15 strictly correlated electrons in a Gaussian dot

In the continuous plane, 15 electrons have a density ρ ∝ exp(−r²). Pairs at distance d repel with w = 1/√(d² + 0.25). V is the least mean repulsion of any plan, a joint distribution of the 15 positions with density ρ.

Bounds on V are rounded outwards (lower ones down, upper ones up), and percentages come from the printed numbers.

A first bound uses only ∫r²ρ = 15·1 = 15. As Σ_{i<j} d² = 15Σ|r_i|² − |Σr_i|², the mean d² of the 105 pairs is at most (1/7)·15 ≈ 2.143, and since w is falling and convex in d², V is at least 105 times w at that d²: V ≥ 67.8.

Upper bounds. The mean number N(r) within r is 1, 2, … at r = 0.263, 0.378, 0.472, 0.557, 0.637, 0.715, 0.793, 0.873, 0.957, 1.05, 1.15, 1.27, 1.42, 1.65. Cut ρ into 1500 thin annuli of equal weight, deal them into 100 equally likely configurations, optimize each one's angles and rotate it at random. Placing electrons at N(r) = t, 1 + t, 2 + t, … for 0 < t < 1 gives V ≤ 84.9324, the zigzag t, 2 − t, 2 + t, 4 − t, 4 + t, … gives 84.8718, and annealing the deal gives 84.8593 (6 s).

Lower bounds. Suppose w ≥ g = u(r) + u(r′) + Σ_{l≤L} K_l(r, r′) cos lθ at all radii and mutual angles θ, where each kernel K_l is positive semidefinite. Summed over all pairs and self-pairs, its term is a sum of squared multipole moments, which average at least those of ρ (zero for l > 0). So V ≥ 14∫ρu + ½∬ρρK₀ − ½Σ∫ρK_l(r, r). A semidefinite program finds g in 20 radial splines, and interval arithmetic checks it everywhere, lowering it slightly where needed. Gaps to the best plan are relative to its repulsion:
L | unknowns | V ≥ | gap | time | g at r = r′ = 0.83
0 | 210 | 63.5144 | 25% | 4 s | 0.577
1 | 420 | 78.3338 | 7.7% | 7 s | 0.782 + 0.296 cos θ
2 | 630 | 82.7295 | 2.5% | 7 s | 0.876 + 0.414 cos θ + 0.115 cos 2θ
3 | 840 | 84.1811 | 0.80% | 8 s | 0.922 + 0.474 cos θ + 0.160 cos 2θ + 0.047 cos 3θ
4 | 1050 | 84.6603 | 0.23% | 9 s | 0.944 + 0.505 cos θ + 0.186 cos 2θ + 0.067 cos 3θ + 0.019 cos 4θ
6 | 1470 | 84.8352 | 0.028% | 15 s | 0.962 + 0.533 cos θ + 0.208 cos 2θ + 0.085 cos 3θ + 0.033 cos 4θ + 0.012 cos 5θ + 0.003 cos 6θ
8 | 1890 | 84.8363 | 0.027% | 22 s | 0.962 + 0.534 cos θ + 0.210 cos 2θ + 0.086 cos 3θ + 0.034 cos 4θ + 0.012 cos 5θ + 0.003 cos 6θ
Terms of g under 0.0005 in size are left out.

So 84.8363 ≤ V ≤ 84.8593. What follows is uncertified.

The bound's derivative approximates the Kantorovich potential v = δV/δρ; a trap −v would balance the repulsion. The last three columns are averages over the best plan, for an electron at r and for the count within r:
r | N(r) | ρ | v − v(2.1) | outward force | distance to nearest neighbour | count's variance
0.12 | 0.21 | 4.7 | 8.61 | 1.2 | 0.46 | 0.2
0.2 | 0.59 | 4.6 | 8.49 | 1.9 | 0.50 | 0.2
0.39 | 2.12 | 4.1 | 7.98 | 3.5 | 0.48 | 0.2
0.53 | 3.67 | 3.6 | 7.42 | 4.4 | 0.48 | 0.3
0.65 | 5.17 | 3.1 | 6.85 | 5.1 | 0.52 | 0.2
0.77 | 6.71 | 2.6 | 6.21 | 5.5 | 0.55 | 0.2
0.89 | 8.21 | 2.2 | 5.53 | 5.8 | 0.58 | 0.2
1 | 9.48 | 1.8 | 4.88 | 5.9 | 0.63 | 0.2
1.2 | 11.45 | 1.1 | 3.73 | 5.6 | 0.71 | 0.3
1.4 | 12.89 | 0.67 | 2.68 | 4.9 | 0.82 | 0.4
1.8 | 14.41 | 0.19 | 0.972 | 3.6 | 1.1 | 0.2
2.1 | 14.82 | 0.058 | 0 | 2.9 | 1.3 | 0.1

How closely the rounded series for g follow w at r = r′ = 0.83:
θ | w | L = 1 | L = 2 | L = 4 | L = 8
15° | 1.835 | 1.068 | 1.375 | 1.650 | 1.741
30° | 1.517 | 1.038 | 1.292 | 1.465 | 1.499
45° | 1.237 | 0.991 | 1.169 | 1.235 | 1.236
60° | 1.032 | 0.930 | 1.026 | 1.027 | 1.030
75° | 0.887 | 0.859 | 0.884 | 0.876 | 0.886
90° | 0.784 | 0.782 | 0.761 | 0.777 | 0.783
105° | 0.710 | 0.705 | 0.669 | 0.709 | 0.708
120° | 0.657 | 0.634 | 0.612 | 0.656 | 0.656
150° | 0.595 | 0.526 | 0.575 | 0.590 | 0.595
180° | 0.577 | 0.486 | 0.577 | 0.577 | 0.577

Each program's dual is a relaxed pair distribution. In any plan 15 + 2⟨Σ_{i<j} cos lθ⟩ is a mean square, but these distributions need to keep it nonnegative only for l ≤ L:
l | L = 1 | L = 2 | L = 4 | L = 8 | plan
1 | 0.1 | 0.2 | 0.2 | 0.1 | 0.1
2 | −188 | 1.3 | 1.2 | 1.6 | 1.9
3 | 55 | −178 | 0.3 | 1.1 | 0.9
4 | 204 | 68 | 8 | 2.6 | 3
5 | −48 | 35 | −117 | 14 | 18
6 | −150 | 172 | 91 | 4 | 3